13 strictly correlated electrons in a power-law cloud

In continuous three-dimensional space, 13 electrons have a density ρ ∝ (1 + r²/4)⁻⁵. Pairs at distance d repel with w = 1/d. V is the least mean repulsion of any plan, a joint distribution of the 13 positions with density ρ.

Bounds on V are rounded outwards (lower ones down, upper ones up), and percentages come from the printed numbers unless stated otherwise. Each ⟨1/r⟩_k is rounded up.

A simple plan puts electron k in the k-th concentric shell of unit charge, in a random direction. By Newton's theorem it sees the inner ones as central charges, so V ≤ Σ(k − 1)⟨1/r⟩_k ≤ 1·1.68 + 2·1.35 + 3·1.16 + 4·1.02 + 5·0.909 + 6·0.819 + 7·0.741 + 8·0.669 + 9·0.600 + 10·0.531 + 11·0.453 + 12·0.333 ≤ 51.7.

Upper bounds. The mean number N(r) within r is 1, 2, … at r = 0.516, 0.679, 0.809, 0.928, 1.04, 1.16, 1.28, 1.42, 1.58, 1.77, 2.03, 2.46. Cut ρ into 2600 thin shells of equal weight, deal them into 200 equally likely configurations, optimize each one's angles and rotate it at random. Placing electrons at N(r) = t, 1 + t, 2 + t, … for 0 < t < 1 gives V ≤ 44.524, the zigzag t, 2 − t, 2 + t, 4 − t, 4 + t, … gives 44.444, and annealing the deal gives 44.430 (13 s).

Lower bounds. Suppose w ≥ g = u(r) + u(r′) + Σ_{l≤L} K_l(r, r′) P_l(cos θ) at all radii and mutual angles θ, where each kernel K_l is positive semidefinite. Summed over all pairs and self-pairs, its term is a sum of squared multipole moments, which average at least those of ρ (zero for l > 0). So V ≥ 12∫ρu + ½∬ρρK₀ − ½Σ∫ρK_l(r, r). A semidefinite program finds g in 20 radial splines, and interval arithmetic checks it everywhere, lowering it slightly where needed. Gaps to the best plan are relative to its repulsion:
L | unknowns | V ≥ | gap | time | g at r = r′ = 1.2
0 | 210 | 32.897 | 26% | 6 s | 0.417
1 | 420 | 42.245 | 4.9% | 8 s | 0.587 + 0.250 cos θ
2 | 630 | 43.864 | 1.3% | 10 s | 0.639 + 0.329 cos θ + 0.106 P₂
3 | 840 | 44.362 | 0.15% | 14 s | 0.673 + 0.391 cos θ + 0.176 P₂ + 0.056 P₃
4 | 1050 | 44.367 | 0.14% | 15 s | 0.678 + 0.401 cos θ + 0.191 P₂ + 0.066 P₃ + 0.008 P₄

So 44.367 ≤ V ≤ 44.430. What follows is uncertified. In the best plan, multipole fluctuations account for 4% of the unrounded gap (l = 1), 5% (l = 2), 13% (l = 3) and 4% (l = 4). The rest is any other l, w − g on the plan's pairs, and discretization.

The bound's derivative approximates the Kantorovich potential v = δV/δρ; a trap −v would balance the repulsion. The last three columns are averages over the best plan, for an electron at r and for the count within r:
r | N(r) | ρ | v − v(3.5) | r² × outward force | distance to nearest neighbour | count's variance
0.29 | 0.20 | 1.9 | 7.13 | 0.17 | 0.88 | 0.2
0.43 | 0.61 | 1.7 | 6.81 | 0.49 | 0.91 | 0.2
0.67 | 1.94 | 1.2 | 6.09 | 1.51 | 0.92 | 0.3
0.84 | 3.25 | 0.94 | 5.51 | 2.50 | 0.94 | 0.3
0.99 | 4.53 | 0.70 | 4.98 | 3.45 | 1.0 | 0.3
1.1 | 5.48 | 0.56 | 4.60 | 4.15 | 1.1 | 0.4
1.3 | 7.12 | 0.36 | 3.94 | 5.35 | 1.2 | 0.9
1.5 | 8.53 | 0.23 | 3.33 | 6.46 | 1.3 | 0.3
1.7 | 9.67 | 0.14 | 2.79 | 7.39 | 1.4 | 0.5
2.1 | 11.22 | 0.051 | 1.88 | 8.77 | 1.7 | 0.4
2.8 | 12.42 | 0.0093 | 0.751 | 10.14 | 2.2 | 0.2
3.5 | 12.80 | 0.0019 | 0 | 10.82 | 2.8 | 0.2

How closely the rounded series for g follow w at r = r′ = 1.2:
θ | w | L = 1 | L = 2 | L = 4
15° | 3.192 | 0.828 | 1.052 | 1.296
30° | 1.610 | 0.804 | 0.990 | 1.166
45° | 1.089 | 0.764 | 0.898 | 0.994
60° | 0.833 | 0.712 | 0.790 | 0.823
75° | 0.684 | 0.652 | 0.682 | 0.684
90° | 0.589 | 0.587 | 0.586 | 0.586
105° | 0.525 | 0.522 | 0.511 | 0.522
120° | 0.481 | 0.462 | 0.461 | 0.480
150° | 0.431 | 0.370 | 0.420 | 0.429
180° | 0.417 | 0.337 | 0.416 | 0.410

Each program's dual is a relaxed pair distribution. In any plan 13 + 2⟨Σ_{i<j} P_l(cos θ)⟩ is a mean square, but these distributions need to keep it nonnegative only for l ≤ L:
l | L = 1 | L = 2 | L = 4 | plan
1 | 0.2 | 0.1 | 0.2 | 0.1
2 | −60 | 1.8 | 0.7 | 1.2
3 | 29 | −51 | 4 | 2.6
4 | 63 | 70 | 3 | 1.7
5 | −7 | 0.5 | 28 | 23
6 | −22 | 43 | 19 | 21